A moment bootstrap for the spinless t–V model on the dice lattice at n = 1/2

Spinless fermions move on an infinite two-dimensional lattice with sites A, B and C in each cell. Each cell's bonds, with the far end's cell offset in brackets, are A–B, B–A(1,0), C–A(1,0), B–A(0,1), C–A(0,1), C–A(1,1). Coordination numbers are 6 for A, and 3 for B and C.

  H = Σ_bonds [−t T_ij + V q_i q_j],

with T_ij = c†_i c_j + h.c. and q_i = n_i − ½. Here t = 1 and V = −0.5. There are n = 1/2 fermions per site, or 3/2 per cell, and e is the ground-state energy per site. Which families of operators raise the lower bound on e most?

Bounds on e are rounded outwards (lower ones down, upper ones up), and a tiny safety margin can shift even round values. Gaps and percentages come from the rounded bounds.

For any operators O_a, the matrix ⟨O_a† O_b⟩ is positive semidefinite. The expectation values (moments) of a ground state averaged over the symmetries of H, particle–hole included, obey this. So the least energy of all symmetric moments that do, and that have the given density, is a lower bound, which a sum of squares certifies. Sites are named by position, so B10 is site B of cell (1,0). The equations of motion
  [c(A11), H] = −[c(C00) + c(B01) + c(C01) + c(B10) + c(C10) + c(B11)] − 0.5 [q(C00) + q(B01) + q(C01) + q(B10) + q(C10) + q(B11)] c(A11),
  [c(B00), H] = −[c(A00) + c(A01) + c(A10)] − 0.5 [q(A00) + q(A01) + q(A10)] c(B00)
suggest which O to try.

Positive density matrices on single bonds, kept throughout, give e ≥ −1.75001. At that optimum the amplitudes g = ⟨c†_i c_j⟩ around site A have Σg² = 6 × 0.500² ≈ 1.500, above Pauli's limit ⟨n⟩(1 − ⟨n⟩) = 0.500 × 0.500 ≈ 0.250. Operators are taken from windows: those of radius 0 to 4, counted in bonds, around the sites A00 B00 hold 2, 9, 20, 36 and 56 sites. Taking as O every c_i and c†_i in the largest window gives −0.81132. With windows of radius 0, 1, 2, 3 and 4 this bound is −1.75001, −0.86238, −0.83010, −0.81566 and −0.81132.

Upper bounds come from trial states. Uncorrelated sites, filled at random, have energy 0. A Hartree–Fock state in a tripled cell (densities that differ by up to 0.44 on equivalent sites) gives e ≤ −0.70870. Separate strips holding 8/9 of the bonds, in matrix-product states of bond dimension 50, give e ≤ −0.66860. Large domains of trial states with densities 1/3 and 2/3 give e ≤ −0.71813. A gap is the distance from a lower bound to −0.71813, relative to the energy 0.71813 gained over the uncorrelated sites.

Each round now tries every remaining family and keeps the best. One-site operators fill the window of radius 4, and the others that of radius 3, which has 55 bonds. Here a pair i, j is a bond; a triple i, j, k is any three connected sites; l is two bonds from i. Adjoints are included. The 7-site ρ is the density matrix of the sites B00 C00 A01 B01 A10 B10 A11. A ground state also has ⟨[H, O]⟩ = 0, which is tried for number-conserving O of low degree whose equation needs no new moments. Trials above a size limit were skipped. Each entry is the rise of the rounded lower bound, in percent of the distance 0.09319 from −0.81132 to the upper bound, and 0 stands for anything under 0.05.
family | new moments at first | round 1 | round 2 | round 3 | round 4
{n_i, c†_i c_j} | 161 | 0 | 7.9 | 2.0 | kept
c_i c_j | 62 | 0 | 0 | 0 | 0
q_i c_j | 173 | 70.3 | kept | kept | kept
q_i q_j | 62 | 0 | 0 | 0 | 0
c_i c_j c_k | 246 | 0 | 0 | 0 | 0
c†_i c_l | 543 | 0 | 0 | 0 | not tried
c_i c_l | 283 | 0 | 0 | 0 | 0
7-site ρ | 167 | 23.2 | 8.6 | kept | kept
⟨[H, O]⟩ = 0 | 0 | no equations | 0 | 0 | 0.8
Once q_i c_j is in, the gain from {n_i, c†_i c_j} grows from 0% to 7.9%. Once {n_i, c†_i c_j} is in, the gain from ⟨[H, O]⟩ = 0 grows from 0% to 0.8%. Most of what {n_i, c†_i c_j} offered in round 2 is also supplied by 7-site ρ.

In the ladder each row adds to those above it. The last columns are some uncertified means at one optimum. Sums and limits use their unrounded values.
added | moments | largest matrix | seconds for this solve alone | lower bound | gap | T_ij | q_i q_j | Σg² | Pauli's limit
bonds only | 2 | 2 | <0.1 | −1.75001 | 144% | 1.000 | −0.250 | 1.500 | 0.250
c_i | 16 | 56 | <0.1 | −0.81132 | 13% | 0.374 | 0.063 | 0.210 | 0.250
q_i c_j | 189 | 166 | 0.5 | −0.74577 | 3.8% | 0.360 | 0.025 | 0.195 | 0.250
7-site ρ | 341 | 166 | 0.6 | −0.73777 | 2.7% | 0.363 | 0.011 | 0.198 | 0.250
{n_i, c†_i c_j} | 486 | 167 | 1 | −0.73591 | 2.5% | 0.364 | 0.008 | 0.198 | 0.250
⟨[H, O]⟩ = 0 | 486 | 167 | 1 | −0.73517 | 2.4% | 0.364 | 0.007 | 0.199 | 0.250

From the bound −0.73517 after round 4, leaving out c_i costs 0.17026; q_i c_j costs 0.05457; 7-site ρ costs 0.00328; {n_i, c†_i c_j} costs 0.00260; ⟨[H, O]⟩ = 0 costs 0.00074.

The gap 0.01704 of the best bound splits among the terms of H by the difference of their uncertified means:
term | coefficient per site | mean in the bound | in the best trial state | part of the gap
T_ij | −2 | 0.36411 | 0.36754 | −0.0069
q_i q_j | −1 | 0.00695 | −0.01695 | 0.0239

Result: −0.73517 ≤ e ≤ −0.71813, a gap of 2.4%. The best single-domain mean-field energy found, −0.70870, is too high by 0.00943 to 0.02647.